Raising a lower bound with T1 and T2 operators, a few at a time: 8 electrons in 6 orbitals of methyl hypochlorite with its C–O bond stretched to 3.40 Å

Methyl hypochlorite (CH₃ClO, SMILES COCl), with its C–O bond stretched from 1.40 to 3.40 Å. Bond lengths in Å: C–H6 1.09. We keep 8 electrons in 6 atom-centred combinations of RHF/cc-pVDZ orbitals, and freeze the other 26. They are 1 = p(C→O), 2 = p(O→C), 3 = s(O), 4 = sp(C→H6), 5 = s(H6), 6 = pz(O).

Let a_p and b_p remove an up and a down electron from orbital p, and E_pq = a_p†a_q + b_p†b_q. Then H = Σ h_pq E_pq + ½ Σ (pq|rs) (E_pq E_rs − δ_qr E_ps) is defined by these rounded integrals, with h_pq = h_qp and (pq|rs) = (qp|rs) = (rs|pq). Any others are set to zero. That can drop small repulsion integrals, apart from their mean field, which we add to h. With that and the rounding, this H is only a model of the active space. Energies are in millihartree.
h11 = −2125, h22 = −3924, h33 = −4634, h44 = −2217, h55 = −1858, h66 = −3997, h12 = 15, h13 = −9, h14 = −86, h15 = 23, h23 = −73, h24 = 3, h34 = 2, h35 = −3, h36 = −2, h45 = −427, h46 = −1, h56 = 1
(11|11) = 565, (11|22) = 187, (11|33) = 177, (11|44) = 572, (11|55) = 355, (11|66) = 174, (22|22) = 740, (22|33) = 729, (22|44) = 161, (22|55) = 137, (22|66) = 683, (33|33) = 825, (33|44) = 153, (33|55) = 132, (33|66) = 751, (44|44) = 807, (44|55) = 501, (44|66) = 151, (55|55) = 809, (55|66) = 131, (66|66) = 779
(12|12) = 2, (14|14) = 59, (15|15) = 6, (23|23) = 139, (26|26) = 38, (36|36) = 145, (45|45) = 16
(11|12) = −10, (11|13) = −3, (11|14) = 12, (11|15) = 9, (11|23) = 18, (11|45) = −9, (22|12) = −9, (22|14) = 9, (22|15) = 4, (22|23) = 16, (33|12) = −10, (33|14) = 8, (33|15) = 4, (33|23) = −16, (44|12) = −15, (44|13) = −3, (44|14) = 2, (44|23) = 14, (44|45) = 11, (55|12) = −4, (55|14) = −8, (55|15) = −22, (55|23) = 11, (55|25) = −4, (55|36) = 3, (55|45) = 31, (66|12) = −8, (66|14) = 8, (66|15) = 4, (66|23) = 2
(12|23) = 2, (13|23) = −4, (14|23) = 2, (14|24) = −4, (15|45) = −3, (26|36) = 6

E₀ is the lowest energy of this finite-basis H for 8 electrons with total spin 0. ⟨H⟩ is linear in the moments γ_pq = ⟨E_pq⟩ and Γ(pq|rs) = ⟨E_pq E_rs⟩ − δ_qr γ_ps, the spin-free one- and two-electron reduced density matrices (RDMs). As H is real, we can take the state to be real, with γ_pq = γ_qp and Γ(pq|rs) = Γ(rs|pq) = Γ(qp|sr). Minimizing ⟨H⟩ over all values of the moments that meet a chosen set of necessary conditions is a semidefinite program, and gives a lower bound (the variational 2-RDM method, or bootstrap).

Our operators are the excitations E_pq, the triplet excitations M_pq = √6 b_p†a_q, the singlet pairs S_pq = b_q a_p + b_p a_q, the triplet pairs T_pq = √6 a_q a_p, the hole pairs S† and T†, and c_p = √2 a_p and c†. The square roots only clear fractions. Averaging a state over all directions of its spin leaves γ and Γ unchanged, so we always do so, for trial states too. Then γ and Γ determine the averages of our operators' products, through ⟨a_p†a_q⟩ = γ_pq/2, ⟨a_p†b_r†b_s a_q⟩ = [2Γ(pq|rs) + Γ(ps|rq)]/6 and ⟨a_p†a_r†a_s a_q⟩ = [Γ(pq|rs) − Γ(ps|rq)]/6, and the same with a and b exchanged.

The N-representability conditions that we impose are:
- Sum rules, two for the number of electrons and one for the total spin: Σ γ_pp = 8, Σ_r Γ(pq|rr) = 7γ_pq and Σ_r Γ(pr|rq) = −2γ_pq.
- The square O†O has ⟨O†O⟩ ≥ 0 for every real combination O of the operators in a chosen basis, so that their moment matrix ⟨A†B⟩ is positive semidefinite. It has a block for each type of operator, and the constant 1 counts as type E. Complete blocks give the P (S, T), Q (S†, T†) and G (E, M) conditions.

For a cubic operator O, the three-body terms cancel in the anticommutator {O†, O} = O†O + OO†, which we take as its square. So ⟨{O†, O}⟩ ≥ 0 is one more condition on the same moments (Erdahl). Cubic operators in the basis get blocks of their own, with entries ⟨{A†, B}⟩. The blocks Ec and Ma hold the products E_pq c_r (spin 1/2) and M_pq a_r (spin 3/2), and if complete they give the T2 condition. Sc and Ta hold S_pq c_r (spin 1/2) and T_pq a_r (spin 3/2), and give T1. Not all are independent, as S_pq c_r + S_qr c_p + S_rp c_q = 0. As in the T2′ condition, block Ec can also take linear operators L′ and L″, through ⟨(O + L′)†(O + L′) + (O + L″)(O + L″)†⟩ ≥ 0.

This H is small enough to diagonalize, so we do that first. To make a trial state, we take the main kets of the exact lowest state, and optimize and round their amplitudes. This trial state, which we don't normalize, gives an upper bound. In its kets, pq creates the singlet pair a_p†b_q† + a_q†b_p†, and pp creates a_p†b_p†.
ψ = 500|12 33 45 66⟩ + 446|12 33 44 66⟩ + 364|12 33 55 66⟩ + 335|22 33 44 66⟩ + 307|22 33 45 66⟩ + 193|22 33 55 66⟩ − 62|25 33 44 66⟩ + 50|11 33 45 66⟩ + 46|11 33 44 66⟩ + 46|24 33 55 66⟩ + 38|11 33 55 66⟩ + 30|14 25 33 66⟩ − 23|11 22 33 66⟩ − 17|13 22 45 66⟩ − 14|13 22 55 66⟩ + 14|15 22 33 66⟩ + 13|11 24 33 66⟩ − 13|13 22 44 66⟩ − 5|11 22 44 66⟩ − 5|11 22 45 66⟩ − 4|11 22 55 66⟩ − 4|11 23 44 66⟩ − 4|11 23 45 66⟩ + 4|14 22 33 66⟩ − 3|11 23 55 66⟩ − 3|15 33 44 66⟩ − 3|22 34 55 66⟩ + 3|22 35 44 66⟩
Its energy is U ≈ −17421.380. The orbitals hold 0.83, 1.17, 2.00, 1.11, 0.90 and 2.00 electrons, each rounded separately. By the gap we mean U minus the lower bound, and by a gain or loss a rise or fall of the lower bound. We also use E₀ to judge our progress and decide when to stop.

We start with every linear and quadratic operator in the basis. The bound is then −17423.567.

At each step we look for single operators or small groups that would rule out the current minimizer, and shortlist them, mainly by cheap estimates that use ψ. We try each candidate by solving again, and keep the one that raises the bound most per operator. Those that we show or work through are picked afterwards: the winner, and a sample that favours large gains and violations. Choices are made before rounding, and ties or very near ties are broken arbitrarily. Gains, losses and computed bounds follow from the rounded gaps, so a very small gain or loss shows as zero. Moments, matrix entries, weights and other diagnostics are each rounded from unrounded values, so they can disagree in the last digits, or show as zero when small. Numbers are computed in floating point unless they are called proved. Proved bounds are rounded outwards, and the windows between them come from the printed numbers. By the minimizer we mean the optimal moments, taken near their analytic centre if they aren't unique.

In tables, O combines the new operators, and perhaps some already in the basis, so that its square has a negative average at the minimizer.

Steps 1 and 2, showing only what we keep:
step | gap | add | O | ⟨{O†, O}⟩ | in ψ | gain
1 | 2.187 | S14c5, S15c4 | S14c5 − 0.8 S15c4 | −0.026 | 0.0060 | 0.559
2 | 1.628 | S15c2 | S14c5 − 0.8 S15c4 + 0.1 S15c2 | −0.0055 | 0.0085 | 0.157

The dual solution is a certificate: it writes ⟨H⟩ as the bound plus nonnegative terms, such as weighted squares. A term's slack is its value in ψ, so the slacks add up to the gap and show where the bound, or ψ, falls short. In a tight certificate, an operator's square can therefore have a large weight only if the operator nearly annihilates ψ. A certificate's split into squares isn't unique, so squares that we quote in different places can come from different splits. If a square averages to −v at the minimizer, forcing it up to zero should raise the bound by about kv²/2, where k is its stiffness. A new operator often gains more than that, since it allows other squares too. One extra solve gives the stiffness of every square: 1/k = gᵀ(∇²Φ)⁻¹g, where g is the gradient of that average with respect to the independent moments, and Φ = −μ Σ log det is the interior-point solver's barrier, summed over the blocks and scalar inequalities, at the central path's point with μ = gap/200.

Step 3. The gap is 1.471. We try 31 candidates, and show 9.
The minimizer has Γ(14|41) = −0.509 (−0.490 in ψ; coefficient 59 in ⟨H⟩, counting every term with this moment) and Γ(11|44) = 0.889 (0.895 in ψ). For A = S14c5, B = S15c4, C = S55c2 and D = S15c2,
⟨{A†, A}⟩ = 4 − 2γ11 − 2γ44 − 2γ55 + 2Γ(11|44) + Γ(11|55) + 2Γ(14|41) + Γ(44|55) = 0.4525
⟨{A†, B}⟩ = −2 + γ11 + γ44 + γ55 − Γ(11|44) − Γ(11|55) − Γ(14|41) − Γ(15|51) + Γ(45|54) = 0.5705, ⟨{B†, B}⟩ = 4 − 2γ11 − 2γ44 − 2γ55 + Γ(11|44) + 2Γ(11|55) + 2Γ(15|51) + Γ(44|55) = 0.7224
⟨{A†, C}⟩ = −2Γ(12|45) − 2Γ(15|42) = −0.519, ⟨{B†, C}⟩ = 2Γ(15|42) = −0.588, ⟨{C†, C}⟩ = 8 − 4γ22 − 8γ55 + 4Γ(22|55) + 4Γ(55|55) = 1.49
⟨{A†, D}⟩ = γ24 − Γ(11|24) − Γ(12|41) + Γ(25|54) = −0.055, ⟨{B†, D}⟩ = −2γ24 + Γ(11|24) + Γ(24|55) = −0.015, ⟨{C†, D}⟩ = −4γ15 + 2Γ(15|22) + 4Γ(15|55) = 0.03, ⟨{D†, D}⟩ = 4 − 2γ11 − 2γ22 − 2γ55 + Γ(11|22) + 2Γ(11|55) + 2Γ(15|51) + Γ(22|55) = 0.96
So O = A − 0.74B + 0.05C + 0.04D has ⟨{O†, O}⟩ = −0.0028, against 0.0048 in ψ.
Adding S55c2 would give the enlarged matrix the lowest eigenvalue −0.0018, whose eigenvector's square has stiffness 140000, which suggests a gain of 0.23. It gains 0.125.
Gains from other candidates: S11c2, S22c4 and S44c1 → 0.270; S11c2, S22c4 and S55c1 → 0.289; S12c4 → 0.014; S12c5 → 0.148; S22c4 → 0.036; S22c5 → 0.029; S24c5 and S44c2 → 0.269; S45c2 → 0.078.
We keep S12c5, which takes three electrons from p(C→O), p(O→C) and s(H6). To see why S15c2 and S12c5 go together, note that (S15c2)†|12 33 45 66⟩ = −0.5 (S12c5)†|12 33 45 66⟩ and (S15c2)†|14 25 33 66⟩ = −0.5 (S12c5)†|12 33 45 66⟩. In ψ, |12 33 45 66⟩ and |14 25 33 66⟩ have amplitudes 500 and 30, so they cancel in the adjoint of S15c2 + 0.53 S12c5. Its square averages to 0.012 in ψ, against 0.91 for S15c2 alone. The new certificate has S12c5 in the square of S14c5 − 0.76 S15c4 + 0.58 S15c2 + 0.29 S12c5, with weight 48.

Step 4. The gap is 1.323. We try 30 candidates, and show 9.
Terms with most slack, taking at most one from each block: the square of T12† − 0.1 T23† − 0.09 T24† + 0.06 T13† + … with weight 96 has 0.25; the square of E55 − 0.44 E11 + 0.41 E45 − 0.38 + … with weight 215 has 0.21.
The minimizer has Γ(14|41) = −0.507 (−0.490 in ψ; coefficient 59 in ⟨H⟩) and Γ(11|44) = 0.890 (0.895 in ψ). For A = S14c5, B = S15c4, C = S15c2 and D = S55c2,
⟨{A†, A}⟩ = 4 − 2γ11 − 2γ44 − 2γ55 + 2Γ(11|44) + Γ(11|55) + 2Γ(14|41) + Γ(44|55) = 0.45637
⟨{A†, B}⟩ = −2 + γ11 + γ44 + γ55 − Γ(11|44) − Γ(11|55) − Γ(14|41) − Γ(15|51) + Γ(45|54) = 0.56952, ⟨{B†, B}⟩ = 4 − 2γ11 − 2γ44 − 2γ55 + Γ(11|44) + 2Γ(11|55) + 2Γ(15|51) + Γ(44|55) = 0.71873
⟨{A†, C}⟩ = γ24 − Γ(11|24) − Γ(12|41) + Γ(25|54) = −0.0592, ⟨{B†, C}⟩ = −2γ24 + Γ(11|24) + Γ(24|55) = −0.0116, ⟨{C†, C}⟩ = 4 − 2γ11 − 2γ22 − 2γ55 + Γ(11|22) + 2Γ(11|55) + 2Γ(15|51) + Γ(22|55) = 0.956
⟨{A†, D}⟩ = −2Γ(12|45) − 2Γ(15|42) = −0.5178, ⟨{B†, D}⟩ = 2Γ(15|42) = −0.5852, ⟨{C†, D}⟩ = −4γ15 + 2Γ(15|22) + 4Γ(15|55) = 0.036, ⟨{D†, D}⟩ = 8 − 4γ22 − 8γ55 + 4Γ(22|55) + 4Γ(55|55) = 1.496
So O = A − 0.75B + 0.05C + 0.05D has ⟨{O†, O}⟩ = −0.00025, against 0.0041 in ψ.
Adding S55c2 would give eigenvalue −0.00045 and stiffness 210000, so we expect 0.021. It gains 0.028.
Other candidates:
add | lowest eigenvector of the enlarged matrix | eigenvalue −v | eigenvector's square in ψ | k | kv²/2 | gain
M21a2, M21a5, M24a5, M41a2, M51a5 | 0.8 M21a2 − 0.5 M24a5 + 0.4 M41a2 − 0.2 M21a5 + … | −0.0095 | 0.0026 | 7000 | 0.32 | 0.254
S11c2, S11c5, S55c1 | 0.9 S11c2 − 0.4 S14c5 + 0.2 S15c4 − 0.2 S11c5 + … | −0.013 | 0.0040 | 3200 | 0.27 | 0.309
S11c2, S12c4, S55c1 | 0.9 S11c2 − 0.4 S14c5 + 0.2 S15c4 − 0.06 S12c4 + … | −0.013 | 0.0045 | 3200 | 0.27 | 0.341
S11c5, S14c2, S44c1, S44c5, S55c4 | 0.6 S44c5 − 0.4 S14c2 − 0.4 S11c5 − 0.4 S55c4 + … | −0.016 | 0.0042 | 4200 | 0.54 | 0.746
S11c5, S14c2, S44c5 | 0.5 S11c5 + 0.5 S14c2 − 0.4 S44c5 + 0.3 S15c4 + … | −0.014 | 0.0039 | 3400 | 0.33 | 0.320
S12c4 | 0.7 S14c5 − 0.5 S15c4 + 0.4 S15c2 + 0.013 S12c4 + … | −0.00054 | 0.0016 | 87000 | 0.013 | 0.027
S22c4 | 0.7 S14c5 − 0.6 S15c4 + 0.4 S15c2 + 0.05 S22c4 + … | −0.00079 | 0.0018 | 31000 | 0.010 | 0.031
S22c5 | 0.7 S14c5 − 0.5 S15c4 + 0.4 S15c2 + 0.05 S22c5 + … | −0.0010 | 0.0017 | 31000 | 0.016 | 0.043
We keep S11c5, S14c2, S44c1, S44c5 and S55c4. The new certificate has S44c1 in the square of S55c4 − 0.93 S44c5 + 0.18 S14c5 − 0.16 S44c1 − 0.019 S15c4 + …, with weight 51, and its cross terms with S44c1 supply 5.0 of the coefficient 22 of Γ(44|45) in ⟨H⟩.

Step 5. The gap is 0.577. We try 29 candidates, and show 8.
Terms with most slack: the square of E55 + 0.82 E45 − 0.78 E44 + 0.82 + … with weight 116 has 0.12; the square of S15c2 + 0.73 S12c5 + 0.68 S14c5 + 0.58 S11c5 + … with weight 19 has 0.06.
The minimizer has Γ(11|14) = −0.0073 (−0.0058 in ψ; coefficient 24 in ⟨H⟩). For A = S11c2, B = S55c4, C = S14c2 and D = S12c5,
⟨{A†, A}⟩ = 8 − 8γ11 − 4γ22 + 4Γ(11|11) + 4Γ(11|22) = 0.0251
⟨{A†, B}⟩ = 0, ⟨{B†, B}⟩ = 8 − 4γ44 − 8γ55 + 4Γ(44|55) + 4Γ(55|55) = 0.0112
⟨{A†, C}⟩ = −4γ14 + 4Γ(11|14) + 2Γ(14|22) = −0.1043, ⟨{B†, C}⟩ = −2Γ(15|25) = −0.022, ⟨{C†, C}⟩ = 4 − 2γ11 − 2γ22 − 2γ44 + Γ(11|22) + 2Γ(11|44) + 2Γ(14|41) + Γ(22|44) = 0.725
⟨{A†, D}⟩ = 2γ15 − 2Γ(11|15) + 2Γ(12|25) = −0.173, ⟨{B†, D}⟩ = −2Γ(14|25) − 2Γ(15|24) = −0.050, ⟨{C†, D}⟩ = γ45 − Γ(11|45) − Γ(14|51) + Γ(24|52) = −0.01, ⟨{D†, D}⟩ = 4 − 2γ11 − 2γ22 − 2γ55 + 2Γ(11|22) + Γ(11|55) + 2Γ(12|21) + Γ(22|55) = 3.26
So O = A + 0.5B + 0.16C + 0.06D has ⟨{O†, O}⟩ = −0.0027, against 0.0017 in ψ.
Adding S11c2 would give eigenvalue −0.0032 and stiffness 6600, so we expect 0.034. It gains 0.054.
Gains from other candidates: S11c2 and S55c1 → 0.072; S15c3 → 0.024; S22c5 → 0.048; S24c5 → 0.014; S34c1 → 0.038; S35c1 → 0.040; S45c2 → 0.014.
We keep S11c2, which takes three electrons from p(C→O) and p(O→C).

Step 6. The gap is 0.523. We try 29 candidates, and show 9.
Slack in each block or other part of the certificate, leaving out any that rounds to zero: E 0.25, M 0.04, S 0.02, S† 0.06, T† 0.04, Sc 0.11.
The minimizer has Γ(25|52) = −0.5530 (−0.5504 in ψ; coefficient 0 in ⟨H⟩). For A = S25c4, B = S24c5, C = S11c5 and D = S12c5,
⟨{A†, A}⟩ = 4 − 2γ22 − 2γ44 − 2γ55 + Γ(22|44) + 2Γ(22|55) + 2Γ(25|52) + Γ(44|55) = 0.5048
⟨{A†, B}⟩ = −2 + γ22 + γ44 + γ55 − Γ(22|44) − Γ(22|55) − Γ(24|42) − Γ(25|52) + Γ(45|54) = 0.5635, ⟨{B†, B}⟩ = 4 − 2γ22 − 2γ44 − 2γ55 + 2Γ(22|44) + Γ(22|55) + 2Γ(24|42) + Γ(44|55) = 0.6866
⟨{A†, C}⟩ = −2Γ(12|14) = −0.0002, ⟨{B†, C}⟩ = 4Γ(12|14) = 0.0004, ⟨{C†, C}⟩ = 8 − 8γ11 − 4γ55 + 4Γ(11|11) + 4Γ(11|55) = 0.879
⟨{A†, D}⟩ = γ14 − Γ(12|24) − Γ(14|22) + Γ(15|54) = −0.1386, ⟨{B†, D}⟩ = −2γ14 + 2Γ(12|24) + 2Γ(14|22) + Γ(14|55) = 0.195, ⟨{C†, D}⟩ = −4γ12 + 4Γ(11|12) + 2Γ(12|55) = −1.070, ⟨{D†, D}⟩ = 4 − 2γ11 − 2γ22 − 2γ55 + 2Γ(11|22) + Γ(11|55) + 2Γ(12|21) + Γ(22|55) = 3.26
So O = A − 0.9B + 0.2C + 0.16D has ⟨{O†, O}⟩ = −0.0040, against 0.0061 in ψ.
Adding S24c5 and S25c4 would give eigenvalue −0.0059 and stiffness 4100, so we expect 0.071. They gain 0.069, and separately they gain 0.011 and 0.009.
Other candidates:
add | eigenvector | −v | in ψ | k | kv²/2 | gain
S12c4 | 0.6 S14c5 − 0.5 S14c2 − 0.4 S15c4 − 0.2 S12c4 + … | −0.00073 | 0.00024 | 69000 | 0.018 | 0.039
S15c3 | 0.6 S15c2 + 0.5 S12c5 + 0.4 S11c5 − 0.021 S15c3 + … | −0.00036 | 0.00073 | 280000 | 0.018 | 0.020
S22c5, S24c5, S25c4 | 0.6 S25c4 − 0.5 S24c5 + 0.4 S11c5 + 0.2 S55c4 + … | −0.0065 | 0.00060 | 2900 | 0.061 | 0.109
S24c1 | 0.6 S14c5 − 0.5 S15c4 − 0.4 S11c2 + 0.2 S24c1 + … | −0.00085 | 0.00036 | 41000 | 0.015 | 0.039
S24c5, S25c4, S55c1 | 0.7 S25c4 − 0.5 S24c5 + 0.3 S44c5 − 0.2 S14c5 + … | −0.0066 | 0.00026 | 4100 | 0.089 | 0.106
S34c1 | 0.6 S15c2 + 0.5 S11c5 + 0.5 S12c5 + 0.03 S34c1 + … | −0.00079 | 0.00059 | 150000 | 0.047 | 0.031
S35c1 | 0.6 S15c2 + 0.5 S11c5 + 0.5 S12c5 + 0.03 S35c1 + … | −0.00083 | 0.00058 | 150000 | 0.052 | 0.033
S55c1 | 0.6 S14c5 − 0.4 S55c1 + 0.4 S44c1 + 0.3 S55c4 + … | −0.0030 | 0.00061 | 1100 | 0.005 | 0.018
We keep S12c4, which takes three electrons from p(C→O), p(O→C) and sp(C→H6). Note that S14c2|12 33 45 66⟩ = −0.5 S12c4|12 33 45 66⟩ and S14c2|14 25 33 66⟩ = S12c4|12 33 45 66⟩. In ψ, |12 33 45 66⟩ and |14 25 33 66⟩ have amplitudes 500 and 30, so they cancel in S14c2 + 0.44 S12c4. Its square averages to 0.011 in ψ, against 0.73 for S14c2 alone. The new certificate has S12c4 in the square of S14c5 − 0.82 S15c4 − 0.45 S14c2 − 0.18 S12c4 + …, with weight 48.

Step 7. The gap is 0.484. We try 29 candidates, and show 9.
add | eigenvector | −v | in ψ | k | kv²/2 | gain
S11c4 | 0.7 S11c2 − 0.4 S55c4 + 0.3 S15c2 + 0.2 S11c4 + … | −0.00075 | 0.0010 | 10000 | 0.003 | 0.008
S12c3 | 0.9 S11c2 + 0.2 S55c4 + 0.2 S44c5 + 0.01 S12c3 + … | −0.00029 | 0.00065 | 76000 | 0.003 | 0.007
S22c5 | 0.8 S11c5 + 0.4 S12c5 − 0.4 S22c5 + 0.2 S44c5 + … | −0.0027 | 0.0010 | 9700 | 0.035 | 0.046
S22c5, S24c5, S25c4 | 0.6 S25c4 − 0.5 S24c5 + 0.5 S11c5 + 0.3 S12c5 + … | −0.0064 | 0.00051 | 3300 | 0.068 | 0.129
S24c5, S25c4 | 0.7 S25c4 − 0.6 S24c5 + 0.3 S11c5 + 0.2 S55c4 + … | −0.0059 | 0.00030 | 4300 | 0.075 | 0.065
S24c5, S25c4, S55c1 | 0.6 S25c4 − 0.5 S24c5 + 0.2 S11c5 + 0.2 S55c1 + … | −0.0067 | 0.00016 | 4000 | 0.090 | 0.105
S35c1 | 0.6 S15c2 + 0.5 S11c5 + 0.5 S14c2 + 0.03 S35c1 + … | −0.00080 | 0.00057 | 98000 | 0.031 | 0.025
S45c2 | 0.7 S44c5 − 0.5 S55c4 − 0.4 S15c2 − 0.013 S45c2 + … | −0.00017 | 0.00037 | 420000 | 0.006 | 0.011
S55c1 | 0.5 S14c5 + 0.4 S55c4 − 0.4 S55c1 + 0.4 S44c1 + … | −0.0031 | 0.00036 | 1800 | 0.009 | 0.023
We keep S22c5, which takes three electrons from p(O→C) and s(H6).

Step 8. The gap is 0.438. We try 29 candidates, and show 8.
add | eigenvector | −v | in ψ | k | kv²/2 | gain
S22c3 | 0.9 S11c2 + 0.3 S14c2 + 0.2 S44c5 + 0.014 S22c3 + … | −0.00025 | 0.00079 | 110000 | 0.003 | 0.007
S22c4 | 0.5 S11c5 + 0.5 S11c2 + 0.5 S22c4 − 0.5 S22c5 + … | −0.0035 | 0.00079 | 1200 | 0.007 | 0.027
S23c5 | 0.7 S11c5 − 0.4 S22c5 + 0.3 S44c5 + 0.022 S23c5 + … | −0.00033 | 0.00063 | 21000 | 0.001 | 0.005
S24c5, S25c4 | 0.7 S25c4 − 0.6 S24c5 + 0.3 S11c5 + 0.2 S55c4 + … | −0.0064 | 0.00052 | 3300 | 0.068 | 0.083
S24c5, S25c4, S55c1 | 0.6 S25c4 − 0.5 S24c5 + 0.3 S11c5 + 0.2 S55c1 + … | −0.0072 | 0.00032 | 3600 | 0.093 | 0.123
S25c4 | 0.7 S44c5 − 0.5 S55c4 − 0.3 S15c2 + 0.03 S25c4 + … | −0.00019 | 0.00029 | 430000 | 0.008 | 0.011
S33c1 | 0.9 S11c2 + 0.3 S14c2 + 0.1 S44c5 + 0.012 S33c1 + … | −0.00044 | 0.00084 | 75000 | 0.007 | 0.011
S55c1 | 0.6 S14c5 − 0.4 S55c1 + 0.4 S44c1 + 0.4 S55c4 + … | −0.0042 | 0.00047 | 1400 | 0.012 | 0.027
We keep S24c5 and S25c4. Note that S25c4|12 33 45 66⟩ = S24c5|12 33 45 66⟩ and S25c4|14 25 33 66⟩ = −2 S24c5|12 33 45 66⟩. In ψ, |12 33 45 66⟩ and |14 25 33 66⟩ have amplitudes 500 and 30, so they cancel in S25c4 − 0.88 S24c5. Its square averages to 0.053 in ψ, against 0.51 for S25c4 alone. The new certificate has S24c5 in the square of S25c4 − 0.84 S24c5 + 0.49 S11c2 + 0.35 S55c4 + …, with weight 12.

Step 9. The gap is 0.355. We try 29 candidates, and show 6.
Slack by part: E 0.126, M 0.022, S 0.023, S† 0.072, T† 0.026, Sc 0.086.
Terms with most slack: the square of E44 − 0.87 E55 − 0.86 E45 + 0.69 E54 + … with weight 158 has 0.11; the square of S14† − 0.83 S55† − 0.8 S45† + 0.74 S22† + … with weight 5.8 has 0.05; the square of S11c5 + 0.68 S12c5 − 0.43 S55c4 − 0.43 S22c5 + … with weight 16 has 0.05.
add | eigenvector | −v | in ψ | k | kv²/2 | gain
M12a4, M12a5, M21a5 | 0.8 M12a5 − 0.6 M12a4 + 0.2 M21a5 | −0.0026 | 0.0083 | 400 | 0.001 | 0.001
S11c4 | 0.7 S11c5 + 0.5 S11c4 − 0.3 S22c5 − 0.2 S44c5 + … | −0.0093 | 0.0036 | 440 | 0.019 | 0.035
S22c4 | 0.6 S22c4 − 0.6 S22c5 + 0.4 S11c5 − 0.2 S12c4 + … | −0.0086 | 0.0026 | 310 | 0.011 | 0.032
S23c4 | 0.5 S11c5 − 0.5 S22c5 − 0.4 S25c4 + 0.03 S23c4 + … | −0.00087 | 0.00061 | 26000 | 0.010 | 0.015
S23c5 | 0.5 S11c5 − 0.5 S22c5 − 0.4 S25c4 + 0.03 S23c5 + … | −0.0010 | 0.00054 | 24000 | 0.012 | 0.017
S55c1 | 0.4 S55c4 + 0.4 S14c5 − 0.4 S55c1 + 0.4 S44c1 + … | −0.0038 | 0.00020 | 2400 | 0.017 | 0.040
We keep S55c1, which takes three electrons from p(C→O) and s(H6).

Step 10. The gap is 0.315. We try 29 candidates, and show 9.
add | eigenvector | −v | in ψ | k | kv²/2 | gain
S11c4 | 0.7 S11c5 + 0.5 S11c4 − 0.3 S22c5 − 0.2 S44c5 + … | −0.0077 | 0.0030 | 690 | 0.020 | 0.028
S22c4 | 0.6 S22c5 − 0.5 S22c4 − 0.5 S11c5 + 0.2 S12c4 + … | −0.0056 | 0.0014 | 500 | 0.008 | 0.024
S23c5 | 0.6 S11c5 − 0.5 S22c5 − 0.4 S25c4 + 0.03 S23c5 + … | −0.00085 | 0.00049 | 36000 | 0.013 | 0.019
S24c3 | 0.5 S11c5 − 0.5 S25c4 + 0.4 S24c5 − 0.012 S24c3 + … | −0.00021 | 0.00077 | 120000 | 0.003 | 0.005
S25c3 | 0.5 S11c5 − 0.5 S25c4 + 0.4 S24c5 − 0.016 S25c3 + … | −0.00023 | 0.00078 | 110000 | 0.003 | 0.006
S34c1 | 0.6 S15c2 + 0.5 S12c5 + 0.4 S11c5 + 0.023 S34c1 + … | −0.00024 | 0.00053 | 93000 | 0.003 | 0.005
S35c1 | 0.6 S15c2 + 0.5 S12c5 + 0.4 S11c5 + 0.03 S35c1 + … | −0.00027 | 0.00049 | 77000 | 0.003 | 0.005
S44c2 | 0.5 S44c1 − 0.5 S55c1 + 0.3 S11c2 − 0.1 S44c2 + … | −0.0021 | 0.00032 | 11000 | 0.024 | 0.058
S55c2 | 0.5 S44c1 − 0.5 S55c1 + 0.3 S15c4 − 0.1 S55c2 + … | −0.0019 | 0.00036 | 11000 | 0.020 | 0.052
We keep S44c2, which takes three electrons from p(O→C) and sp(C→H6). The new certificate has S44c2 in the square of S44c1 − 0.95 S55c1 − 0.43 S24c5 − 0.16 S44c2 + …, with weight 30.

Step 11. The gap is 0.257. We try 26 candidates, and show 10.
Terms with most slack: the square of E44 + 0.74 E11 − 0.68 E45 − 1.39 + … with weight 101 has 0.07; the square of T23† − 0.32 T26† − 0.13 T13† + 0.12 T16† + … with weight 315 has 0.028.
add | eigenvector | −v | in ψ | k | kv²/2 | gain
S11c4 | 0.7 S11c5 + 0.4 S11c4 − 0.3 S22c5 − 0.2 S44c5 + … | −0.0046 | 0.0012 | 820 | 0.009 | 0.014
S14c6 | 0.7 S25c4 − 0.6 S24c5 − 0.3 S14c5 − 0.012 S14c6 + … | −0.00012 | 0.00029 | 240000 | 0.002 | 0.004
S22c4 | 0.6 S11c5 − 0.5 S22c5 + 0.4 S22c4 − 0.2 S15c2 + … | −0.0028 | 0.00040 | 1100 | 0.004 | 0.014
S23c4 | 0.6 S11c5 − 0.5 S22c5 − 0.4 S25c4 + 0.03 S23c4 + … | −0.00076 | 0.00056 | 45000 | 0.013 | 0.020
S23c5 | 0.6 S11c5 − 0.5 S22c5 − 0.4 S25c4 + 0.03 S23c5 + … | −0.00087 | 0.00050 | 40000 | 0.015 | 0.022
S25c3 | 0.6 S11c5 − 0.5 S25c4 + 0.4 S24c5 − 0.016 S25c3 + … | −0.00024 | 0.00068 | 180000 | 0.005 | 0.008
S33c1 | 0.7 S11c2 + 0.5 S44c5 + 0.3 S14c2 + 0.008 S33c1 + … | −0.00016 | 0.00022 | 120000 | 0.002 | 0.002
S45c6 | 0.7 S44c5 − 0.7 S55c4 + 0.1 S11c2 + 0.007 S45c6 + … | −0.00011 | 0.00015 | 380000 | 0.002 | 0.005
S55c2 | 0.5 S55c2 − 0.5 S44c2 + 0.4 S11c2 + 0.3 S11c5 + … | −0.0011 | 0.00038 | 8000 | 0.005 | 0.009
S55c3 | 0.7 S55c4 − 0.6 S44c5 + 0.2 S25c4 + 0.01 S55c3 + … | −0.00013 | 0.00013 | 790000 | 0.007 | 0.007
We keep S23c5, which takes three electrons from p(O→C), s(O) and s(H6).

Step 12. The gap is 0.235. We try 30 candidates, and show 7.
add | eigenvector | −v | in ψ | k | kv²/2 | gain
S55c2 | 0.5 S55c2 − 0.5 S44c2 + 0.4 S11c5 + 0.4 S11c2 + … | −0.0016 | 0.00040 | 7900 | 0.010 | 0.015
S11c4 | 0.7 S11c5 + 0.4 S11c4 − 0.3 S22c5 − 0.3 S44c5 + … | −0.0046 | 0.0011 | 770 | 0.008 | 0.015
S13c4 | 0.8 S11c5 − 0.5 S22c5 + 0.4 S12c5 − 0.03 S13c4 + … | −0.00045 | 0.00036 | 80000 | 0.008 | 0.010
S22c4 | 0.7 S11c5 − 0.5 S22c5 + 0.4 S22c4 − 0.2 S12c4 + … | −0.0019 | 0.00035 | 1100 | 0.002 | 0.007
S44c6, S45c6, S55c6 | 0.7 S45c6 − 0.5 S55c6 − 0.4 S44c6 − 0.1 S55c4 + … | −0.0014 | 0.00037 | 2600 | 0.003 | 0.011
S46c5 | 0.7 S55c4 − 0.7 S44c5 − 0.1 S55c1 + 0.015 S46c5 + … | −0.00014 | 0.00018 | 290000 | 0.003 | 0.005
S55c3 | 0.7 S55c4 − 0.6 S44c5 + 0.3 S25c4 + 0.009 S55c3 + … | −0.00011 | 0.00011 | 960000 | 0.006 | 0.006
We keep S55c2, which takes three electrons from p(O→C) and s(H6). Note that S55c2|12 33 55 66⟩ = S44c2|12 33 44 66⟩. These kets have amplitudes 364 and 446 in ψ, so they cancel in S55c2 − 0.82 S44c2. Its square averages to 0.14 in ψ, against 1.5 for S55c2 alone. The new certificate has S55c2 in the square of S44c1 − 0.84 S55c1 + 0.78 S11c5 − 0.55 S44c2 + 0.44 S55c2 + …, with weight 13.

Steps 13 to 18, showing only what we keep:
step | gap | add | O | ⟨{O†, O}⟩ | in ψ | gain
13 | 0.220 | S13c5 | (no short one found with round coefficients and a sizeable violation) | – | – | 0.012
14 | 0.208 | S11c4 | S11c5 + 0.74 S11c4 − 0.7 S22c5 − 0.42 S15c2 + 0.1 S14c5 + 0.05 S44c2 | −0.0050 | 0.0090 | 0.015
15 | 0.193 | S44c6 | (no short one found with round coefficients and a sizeable violation) | – | – | 0.011
16 | 0.182 | S22c4 | (no short one found with round coefficients and a sizeable violation) | – | – | 0.010
17 | 0.172 | S44c3 | (no short one found with round coefficients and a sizeable violation) | – | – | 0.006
18 | 0.166 | S14c6 | (no short one found with round coefficients and a sizeable violation) | – | – | 0.005

With 24 operators added, the bound is −17421.541 and the gap is 0.161. We stop here, because little is left to gain in this way.

To judge what completing one block would gain, we can add up kv²/2 over the negative eigenvectors that it would have at the last minimizer:
block | lowest eigenvalue | Σ kv²/2 | gain
Ec | −0.0046 | 0.15 | 0.116
Ma | −0.00095 | 0.009 | 0.029
Sc | −0.0010 | 0.005 | 0.018
Ta | 0 | 0 | 0.000
Completing every cubic block would leave a gap of 0.045.

To see which of the first 17 choices still matter, we take each out of the final basis in turn:
operators | gain when added | loss if removed now
S14c5, S15c4 | 0.559 | 0.482
S15c2 | 0.157 | 0.005
S12c5 | 0.148 | 0.022
S11c5, S14c2, S44c1, S44c5, S55c4 | 0.746 | 0.409
S11c2 | 0.054 | 0.013
S12c4 | 0.039 | 0.008
S22c5 | 0.046 | 0.031
S24c5, S25c4 | 0.083 | 0.087
S55c1 | 0.040 | 0.037
S44c2 | 0.058 | 0.026
S23c5 | 0.022 | 0.028
S55c2 | 0.015 | 0.014
S13c5 | 0.012 | 0.016
S11c4 | 0.015 | 0.019
S44c6 | 0.011 | 0.003
S22c4 | 0.010 | 0.011
S44c3 | 0.006 | 0.006

The sum-of-squares certificate for the conditions that we chose, rounded to rational numbers and verified in exact arithmetic, proves E₀ ≥ −17421.542. These are some of its main squares:
weight | operator | slack
135 | S45 − 0.64 S55 − 0.56 S44 + 0.17 S14 + … | 0.007
71 | S55c4 − 0.4 S44c5 + 0.28 S14c5 + 0.16 S14c2 + … | 0.009
36 | S14c5 − 0.81 S15c4 + 0.3 S24c5 − 0.29 S25c4 + … | 0.005
21 | S25c4 − 0.82 S24c5 + 0.37 S22c5 + 0.36 S44c5 + … | 0.007
18 | S44c1 − 0.84 S55c1 − 0.62 S44c2 + 0.5 S55c2 + … | 0.009
5.8 | S44c2 − 0.95 S55c2 + 0.74 S11c4 − 0.69 S15c2 + … | 0.008
Note that (S44c1)†|12 33 55 66⟩ = (S55c1)†|12 33 44 66⟩. These kets have amplitudes 364 and 446 in ψ, so they cancel in the adjoint of S44c1 − 0.82 S55c1. Its square averages to 0.12 in ψ, against 1.5 for S44c1 alone.

With the trial state, we have proved −17421.542 ≤ E₀ ≤ −17421.380, a window of 0.162. Our earlier diagonalization gave E₀ ≈ −17421.425, so the lower bound is off by 0.117 and the upper by 0.045.